The monomer–dimer gas on a two-dimensional net with coordination 3 and 4

The infinite net has sites A to E in each cell (r₁,r₂). The bonds are A–B, A–B(0,−1), A–C, A–C(0,−1), B–E, B–E(0,−1), C–D, D–D(0,1), D–E(−1,0) and their translates, where a bare letter means cell 0. Dimers cover bonds, no two sharing a site, with activity z = 1. Bound the pressure p = lim (ln Z)/N per site.

Bounds are rounded outwards (lower ones down, upper ones up). Gaps and percentages come from the printed numbers.

By Heilmann–Lieb the matching polynomial's roots are real, with squares x ≤ 4(4 − 1) = 12. So p is the mean of g(x) = ½ ln(1 + x), whose derivatives alternate in sign. By Godsil, ⟨xᵏ⟩ counts closed walks of length 2k on the tree of self-avoiding paths.

From A or B, the paths of 1, 2, … steps number 4, 10, 26, 64, 158, and the closed walks of 2, 4, … steps 4, 4² + 2×3 + 2×2 = 26, 4³ + 2×4×10 + 2×3² + 2×2² + 26 = 196, then 1588 and 13426.
From C or E, the paths of 1, 2, … steps number 3, 9, 24, 58, 146, and the closed walks of 2, 4, … steps 3, 3² + 3×3 = 18, 3³ + 2×3×9 + 3×3² + 24 = 132, then 1060 and 8950.
From D, the paths of 1, 2, … steps number 4, 10, 26, 70, 170, and the closed walks of 2, 4, … steps 4, 4² + 2×2 + 2×3 = 26, 4³ + 2×4×10 + 2×2² + 2×3² + 26 = 196, then 1594 and 13576.
With two rings of 4 bonds per cell, the mean first departs from that on the tree of all non-reversing paths at k = 4: 6906/5 − 8×2/5 = 1378.

For k = 0, 1, …, the moments mₖ = ⟨xᵏ⟩ begin 1, 18/5, 114/5, 852/5, 1378, 58328/5, 508764/5, 4532308/5. The means of (12 − x)xᵏ begin 42/5, 102/5, 516/5, 3334/5, 24352/5, 191172/5.

A Gauss, Radau or Lobatto rule replaces the spectrum by a few weighted nodes with the same moments up to order K, fixing none, one or both ends of x's range as nodes. The others are the roots of a polynomial that is orthogonal under the weight which vanishes at those ends. The rule integrates a Hermite interpolant of g, whose remainder has one sign, so rules with a node at 0 give lower bounds and the others upper bounds.
K = 1: Lobatto gives (7/10) g(0) + (3/10) g(12), so p ≥ 0.384.
   Gauss gives g(18/5), so p ≤ 0.764.
K = 2: Radau gives (41/95) g(0) + (54/95) g(19/3), so p ≥ 0.566.
   Radau gives (294/335) g(17/7) + (41/335) g(12) ≈ 0.541 + 0.157, so p ≤ 0.698.
K = 3: Lobatto gives (313/860) g(0) + 0.5810 g(86/17) + (13/236) g(12) ≈ 0 + 0.5233 + 0.0706, so p ≥ 0.593.
   Gauss, from the roots of 41x² − 368x + 390, gives 0.6362 g(1.228) + 0.3638 g(7.748) ≈ 0.255 + 0.395, so p ≤ 0.650.
K = 4: Radau, from the roots of 195x² − 2241x + 4963, gives 0.27028 g(0) + 0.47266 g(2.995) + 0.25706 g(8.497) ≈ 0 + 0.327 + 0.289, so p ≥ 0.616.
   Radau, from the roots of 939x² − 7283x + 6151, gives 0.5699 g(0.9645) + 0.4052 g(6.792) + 0.02485 g(12) ≈ 0.1924 + 0.4160 + 0.0319, so p ≤ 0.641.
K = 5: Lobatto, from the roots of 18453x² − 190890x + 362519, gives 0.2426 g(0) + 0.4469 g(2.506) + 0.2994 g(7.838) + 0.01111 g(12) ≈ 0 + 0.280 + 0.326 + 0.014, so p ≥ 0.620.
   Gauss, from the roots of 20121x³ − 282312x² + 970537x − 485838, gives 0.4504 g(0.6012) + 0.35616 g(4.4951) + 0.19343 g(8.9344) ≈ 0.1060 + 0.3034 + 0.2221, so p ≤ 0.632.
K = 6: Radau, from the roots of 242919x³ − 4036503x² + 18936396x − 21853361, gives 0.1977 g(0) + 0.37593 g(1.7184) + 0.275787 g(5.67798) + 0.15055 g(9.2203) ≈ 0 + 0.18797 + 0.26183 + 0.17497, so p ≥ 0.6247.
   Radau, from the roots of 155199x³ − 1999617x² + 6105936x − 2581823, gives 0.41264 g(0.50222) + 0.3509 g(3.910) + 0.23145 g(8.4723) + 0.004991 g(12) ≈ 0.0840 + 0.2792 + 0.2602 + 0.0064, so p ≤ 0.6298.

Gaps are relative to the last row's midpoint, p ≈ 0.627, and some odd K are skipped.
K | p ≥ | p ≤ | gap/p
6 | 0.6247 | 0.6298 | 0.81%
7 | 0.6255 | 0.6280 | 0.40%
8 | 0.6264 | 0.6276 | 0.19%
10 | 0.62678 | 0.62705 | 0.043%
12 | 0.626868 | 0.626935 | 0.011%
14 | 0.626890 | 0.626907 | 0.0027%
16 | 0.6268955 | 0.6268998 | 0.00069%
These rules and 16 exact moments took 0.6 s. The Mayer series begins 9/5 − 57/10 + 142/5 − 689/4 ≈ −147.8, with growing terms. Over a range of z, K = 8 gives:
z | p ≥ | p ≤
1/4 | 0.279033 | 0.279040
1/2 | 0.43218 | 0.43232
1 | 0.6264 | 0.6276
2 | 0.8554 | 0.8611
4 | 1.110 | 1.129
10 | 1.471 | 1.524

The covered share of the sites is ρ = ⟨zx/(1 + zx)⟩. Its derivatives in x alternate too, and the rules without the top node are Padé approximants. These are the first few.
ρ ≤ 18z/(5 + 18z) ≤ 0.7827
ρ ≥ 54z/(15 + 95z) ≥ 0.4909
ρ ≤ (738z + 1950z²)/(205 + 1840z + 1950z²) ≤ 0.6729
ρ ≥ (3510z + 18108z²)/(975 + 11205z + 24815z²) ≥ 0.5843
ρ ≤ (362178z + 2787822z² + 2429190z³)/(100605 + 1411560z + 4852685z² + 2429190z³) ≤ 0.6345
K = 16 gives 0.617244 ≤ ρ ≤ 0.617288. The Bethe approximation, which ignores rings, gives p ≈ 0.62649, and that lies 0.065% of p below the lower bound.